Quantum energy of scalar vibrations on a two-dimensional net with coordination 4 and 5 at T = 1/4

The infinite net has sites A, B, C and D in each cell (r₁,r₂). The bonds are A–B, A–C, A–C(1,−1), A–D(0,−1), B–C(1,0), B–D, B–D(1,0), B–D(0,−1), C–D and their translates, where a bare letter means cell 0. Each site has one displacement u, with mass 1. Bonds have energy ½κ(u − u′)², with κ = 1 on every bond. With ħ and Boltzmann's constant 1, bound W, the excess of the quantum over the classical mean energy per mode.

Bounds are rounded outwards (lower ones down, upper ones up), and the gaps between them come from the printed numbers. The factor by which the site weights grow is rounded up to a multiple of 1/2.

W is the mean of g = T(y coth y − 1), y = 2√x, over the eigenvalues x = ω² of D, the matrix of force constants. As a sum of 2Tx/(x + ν²) over Matsubara frequencies ν, g(x) has derivatives of alternating sign. The absolute entries of D map the site weights (2, 3, 2, 3) to (18, 28, 18, 28), at most 19/2 times as much, so x ≤ 19/2.

Summing the squares in a row of Dᵏ gives the diagonal of D²ᵏ.
At A and C, D²: 4² + 4×1² = 20; D⁴: 20² + 4×8² + 2×2² + 8×1² = 672; D⁶: 112² + 4×56² + 2×25² + 4×12² + 4×11² + 2×3² + 8×2² + 8×1² = 27456; D⁸: 672² + 4×384² + 2×231² + 2×109² + 2×108² + 2×93² + 2×92² + 2×46² + 4×32² + 2×31² + 2×28² + 4×16² + 4×15² + 4×4² + 8×3² + 6×2² + 8×1² = 1243356.
At B and D, D²: 5² + 5×1² = 30; D⁴: 30² + 10² + 2×9² + 2×8² + 2×2² + 10×1² = 1308; D⁶: 194² + 86² + 2×70² + 2×56² + 2×25² + 6×13² + 2×12² + 2×11² + 4² + 8×2² + 10×1² = 63956.

For k = 0, 1, …, the moments mₖ = ⟨xᵏ⟩ begin 1, 9/2, 25, 153, 990, 6642, 45706, 320426. The means of (19/2 − x)xᵏ begin 5, 71/4, 169/2, 927/2, 2763, 17393.

A Gauss, Radau or Lobatto rule replaces the spectrum by a few weighted nodes with the same moments up to order K, fixing none, one or both ends of x's range as nodes. The others are the roots of a polynomial that is orthogonal under the weight which vanishes at those ends. The rule integrates a Hermite interpolant of g, whose remainder has one sign, so rules with a node at 0 give lower bounds and the others upper bounds.
K = 1: Lobatto gives (10/19) g(0) + (9/19) g(19/2), so W ≥ 0.611.
   Gauss gives g(9/2), so W ≤ 0.812.
K = 2: Radau gives (19/100) g(0) + (81/100) g(50/9), so W ≥ 0.752.
   Radau gives (100/119) g(71/20) + (19/119) g(19/2) ≈ 0.5824 + 0.2061, so W ≤ 0.789.
K = 3: Lobatto gives 0.1338 g(0) + 0.7867 g(338/71) + 0.07946 g(19/2) ≈ 0 + 0.6618 + 0.1026, so W ≥ 0.764.
   Gauss, from the roots of 19x² − 162x + 254, gives 0.4460 g((81 − √1735)/19) + 0.55402 g((81 + √1735)/19) ≈ 0.2114 + 0.5654, so W ≤ 0.777.
K = 4: Radau, from the roots of 127x² − 1260x + 2682, gives (187/2682) g(0) + 0.49585 g(3.0925) + 0.4344 g(6.829) ≈ 0 + 0.3128 + 0.4590, so W ≥ 0.7718.
   Radau, from the roots of 1719x² − 13082x + 17390, gives 0.36042 g(1.7164) + 0.608574 g(5.89380) + 0.031005 g(19/2) ≈ 0.14851 + 0.58667 + 0.04003, so W ≤ 0.7753.
K = 5: Lobatto, from the roots of 1739x² − 15804x + 29826, gives 0.05490 g(0) + 0.4299 g(2.674) + 0.5003 g(6.414) + 0.01490 g(19/2) ≈ 0 + 0.2450 + 0.5085 + 0.0192, so W ≥ 0.7727.
   Gauss, from the roots of 187x³ − 2340x² + 8082x − 6480, gives 0.2183 g(1.149) + 0.4569 g(4.225) + 0.3248 g(7.140) ≈ 0.0657 + 0.3556 + 0.3528, so W ≤ 0.7741.
K = 6: Radau, from the roots of 3240x³ − 45461x² + 188820x − 216126, gives 0.03350 g(0) + 0.28296 g(1.8856) + 0.417035 g(4.84690) + 0.26650 g(7.2986) ≈ 0 + 0.12514 + 0.35494 + 0.29338, so W ≥ 0.77346.
   Radau, from the roots of 11965x³ − 139482x² + 439186x − 311020, gives 0.18355 g(0.99670) + 0.4246952 g(3.803024) + 0.385933 g(6.85778) + 0.005819 g(19/2) ≈ 0.049178 + 0.308272 + 0.408874 + 0.007513, so W ≤ 0.77384.

Gaps are relative to the last row's midpoint, W ≈ 0.774, and some odd K are skipped.
K | W ≥ | W ≤ | gap/W
6 | 0.77346 | 0.77384 | 0.049%
7 | 0.77354 | 0.77368 | 0.018%
8 | 0.773610 | 0.773654 | 0.0057%
10 | 0.7736286 | 0.7736340 | 0.00070%
12 | 0.77363088 | 0.77363153 | 8.4×10⁻⁵%
These rules and 20 exact moments took 0.08 s. The Wigner–Kirkwood series begins 3/2 − 20/9 + 544/105 − 1408/105 ≈ −8.951, with growing terms. At K = 8, knowing only x ≤ 19 gives W ≤ 0.773665, and having no ceiling W ≤ 0.773677, which multiply the gap by 1.3 and 1.5.

The derivatives of √x and ln x alternate too, so the K = 12 rules put the zero-point energy per mode at 1.0175 ≤ ⟨ω⟩/2 ≤ 1.0187. For the classical free energy T⟨ln(ω/T)⟩ they give only the upper bound 0.5098, since the lower rule has a node at ω = 0.